Which solvable potential comes closest to a sum of two powers?

In the continuum in three dimensions, H = −∇² + V(r) (ħ = 1, mass ½), with V(r) = r² − 0.2/r^(3/2). With n radial nodes, bound the levels (n = 1, ℓ = 2), (n = 2, ℓ = 1), (n = 0, ℓ = 6) and (n = 2, ℓ = 3) by pointwise comparison with solvable potentials. Errors, in brackets, are relative to the kinetic energy.

Bounds are rounded outwards (lower ones down, upper ones up). Errors and the gap come from the printed numbers.

Let U be V plus the centrifugal term. If U − W ≥ c everywhere, min–max puts each level above c plus W's level, and U − W ≤ c puts it below. Each c is proved in interval arithmetic, for rounded parameters. Only some of the forms tried are listed. On each side the last is the best, leaving aside any that barely improves on a simpler one. Errors are measured from the middle of the node count's interval.

For n = 1, ℓ = 2, U = r² − 0.2/r^(3/2) + 6/r², and a validated node count gives 10.90801 < E < 10.90802, with a kinetic energy near 5.53.
- The pseudoharmonic form, W = s(s − 1)/r² + b²r², has the level b(4n + 2s + 1). With s = 2.96 and b = 1: W = 5.8016/r² + r² and U − W ≥ −0.02161, tightest at r ≈ 1.7. Adding 1·10.92 ≈ 10.92000 gives E ≥ 10.8983 (0.18%).
- The Pöschl–Teller form, W = α²s(s − 1)/sinh²(αr) − α²b(b + 1) sech²(αr), has the level −α²(b − s − 2n)² if b > s + 2n. With α = 0.022, s = 2.97 and b = 2073: W = 0.0028318356/sinh²(0.022r) − 2080.910568 sech²(0.022r) and U − W ≥ 2080.85139, tightest at r ≈ 3.0. Adding −(0.022·2068.03)² ≈ −2069.94607 gives E ≥ 10.9053 (0.049%).
- Oscillator, with s = 3 and b = 1.01: W = 6/r² + 1.0201r² and U − W ≤ −0.1479, tightest at r ≈ 1.8. Adding 1.01·11 ≈ 11.1100 gives E ≤ 10.963 (0.99%).
- From above, the search found no gain from moving s away from 3 in the oscillator form.
The gap is 1.0%. This is how far the two best curves lie from U:
r | 0.74 | 1.1 | 2.4 | 3 | 3.6
probability inside r | 2% | 14% | 48% | 84% | 98%
Pöschl–Teller, below | 0.014 | 0.002 | 0.002 | 0.00001 | 0.004
oscillator, above | 0.177 | 0.050 | 0.022 | 0.071 | 0.142

For n = 2, ℓ = 1, U = r² − 0.2/r^(3/2) + 2/r², and a validated node count gives 12.8783 < E < 12.8784, with a kinetic energy near 6.55.
- Pseudoharmonic, with s = 1.94 and b = 1: W = 1.8236/r² + r² and U − W ≥ −0.0308, tightest at r ≈ 1.4. Adding 1·12.88 ≈ 12.8800 gives E ≥ 12.849 (0.45%).
- Pöschl–Teller, with α = 0.027, s = 1.96 and b = 1380: W = 0.0013716864/sinh²(0.027r) − 1389.31362 sech²(0.027r) and U − W ≥ 1389.2073, tightest at r ≈ 0.64. Adding −(0.027·1374.04)² ≈ −1376.3417 gives E ≥ 12.865 (0.20%).
- Oscillator, with s = 2 and b = 1.01: W = 2/r² + 1.0201r² and U − W ≤ −0.147, tightest at r ≈ 1.8. Adding 1.01·13 ≈ 13.130 gives E ≤ 12.99 (1.7%).

For n = 0, ℓ = 6, U = r² − 0.2/r^(3/2) + 42/r², and a validated node count gives 14.95153 < E < 14.95154, with a kinetic energy near 7.52.
- The Kratzer form, W = s(s − 1)/r² − b/r, has the level −b²/(2n + 2s)². With s = 6.99 and b = 36.9: W = 41.8701/r² − 36.9/r and U − W ≥ 20.918, tightest at r ≈ 2.6. Adding −(36.9/13.98)² ≈ −6.967 gives E ≥ 13.95 (13%).
- Pseudoharmonic, with s = 6.98 and b = 1: W = 41.7404/r² + r² and U − W ≥ −0.00965, tightest at r ≈ 3.0. Adding 1·14.96 ≈ 14.96000 gives E ≥ 14.9503 (0.016%).
- Oscillator, with s = 7 and b = 1: W = 42/r² + r² and U − W ≤ 0, tightest at r = ∞. Adding 1·15 ≈ 15.0000 gives E ≤ 15.000 (0.64%).
- The trigonometric Rosen–Morse form, W = s(s − 1)α²/sin²(αr) − bα cot(αr), has the level −b²/(2n + 2s)² + α²(n + s)² inside a wall at π/α. With α = 0.44, s = 8.78 and b = 29.3: W = 13.22450624/sin²(0.44r) − 12.892 cot(0.44r) and U − W ≤ 2.843, tightest at r ≈ 2.2 and 3.2. Adding 3.8632² − (29.3/17.56)² ≈ 12.1402 gives E ≤ 14.984 (0.43%).

For n = 2, ℓ = 3, U = r² − 0.2/r^(3/2) + 12/r², and a validated node count gives 16.92949 < E < 16.92950, with a kinetic energy near 8.53.
- Pseudoharmonic, with s = 3.97 and b = 1: W = 11.7909/r² + r² and U − W ≥ −0.01846, tightest at r ≈ 1.9. Adding 1·16.94 ≈ 16.94000 gives E ≥ 16.9215 (0.094%).
- Pöschl–Teller, with α = 0.017, s = 3.98 and b = 3471: W = 0.0034276556/sinh²(0.017r) − 3482.829168 sech²(0.017r) and U − W ≥ 3482.75883, tightest at r ≈ 3.9. Adding −(0.017·3463.02)² ≈ −3465.83467 gives E ≥ 16.9241 (0.063%).
- Trigonometric Rosen–Morse, with α = 0.51, s = 5.32 and b = 18.4: W = 5.97772224/sin²(0.51r) − 9.384 cot(0.51r) and U − W ≤ 4.898, tightest at r ≈ 1.3 and 3.5. Adding 3.7332² − (18.4/14.64)² ≈ 12.357 gives E ≤ 17.26 (3.9%).
- Oscillator, with s = 4 and b = 1: W = 12/r² + r² and U − W ≤ 0, tightest at r = ∞. Adding 1·17 ≈ 17.0000 gives E ≤ 17.000 (0.83%).

By these comparisons, the step from (n = 1, ℓ = 2) up to (n = 2, ℓ = 1) is between 1.90 and 2.09, which proves their order.